Shooting with a truncated series for a Coulomb-plus-quadratic potential in three dimensions

A particle in three dimensions has H = −∇² + V with V = r²/20 − 6/r (ħ²/2m = 1). E₀ is its lowest energy with angular momentum ℓ = 3. Enclose E₀ with a few terms of a Taylor series.

Writing ψ = r³Yf(r), with Y a spherical harmonic, makes f a radial function in 9 dimensions, with ∇²f = f″ + 8f′/r and weight r⁸.

Solve (H − E)Pφ = 0 by a series P = Σcₙrⁿ with c₀ = 1, and cut it off, leaving (H − E)Pφ = Rφ. If P > 0 and R ≥ 0, Barta's inequality gives E₀ ≥ E. If R ≤ 0 up to a first zero of P, then Pφ cut off there is a trial state, and E₀ ≤ E.

With E = 1/5 and φ = e^(−3r/2), n(n + 7)cₙ = (3n + 3)cₙ₋₁ − (49/20)cₙ₋₂ + (1/20)cₙ₋₄. So c₁ = 6/8 = 3/4 and c₂ = (27/4 − 49/20)/18 = 43/180. Stopping there,
  P = 43r²/180 + 3r/4 + 1 > 0
  R = 43r⁴/3600 + 3r³/80 − 1927r²/3600 + 247r/240 = r(r − 3)²(43r/3600 + 131/1200) + 11r²/900 + 7r/150 ≥ 0
so E₀ ≥ 1/5 = 0.2.

With E = 3/4 and φ = e^(−3r/2), n(n + 7)cₙ = (3n + 3)cₙ₋₁ − 3cₙ₋₂ + (1/20)cₙ₋₄. So c₁ = 6/8 = 3/4, c₂ = (27/4 − 3)/18 = 5/24, c₃ = (5/2 − 9/4)/30 = 1/120 and c₄ = (1/8 − 5/8 + 1/20)/44 = −9/880. Stopping there,
  P(8) = 1 + 6 + 40/3 + 64/15 − 2304/55 < 0
  −R = 9r⁶/17600 − r⁵/2400 − 217r⁴/5280 + 151r³/880 = (9/17600)r⁴(r − 5)² + (31/6600)r³(r − 6)² + 131r⁴/52800 + r³/400 ≥ 0 up to r = 8
so E₀ ≤ 3/4 = 0.75.

So 0.20 ≤ E₀ ≤ 0.75, a gap of 35% of the kinetic energy (1.59). Numerically (uncertified) E₀ ≈ 0.364. On the same scale the lower bound misses it by 10%, and the upper by 24%.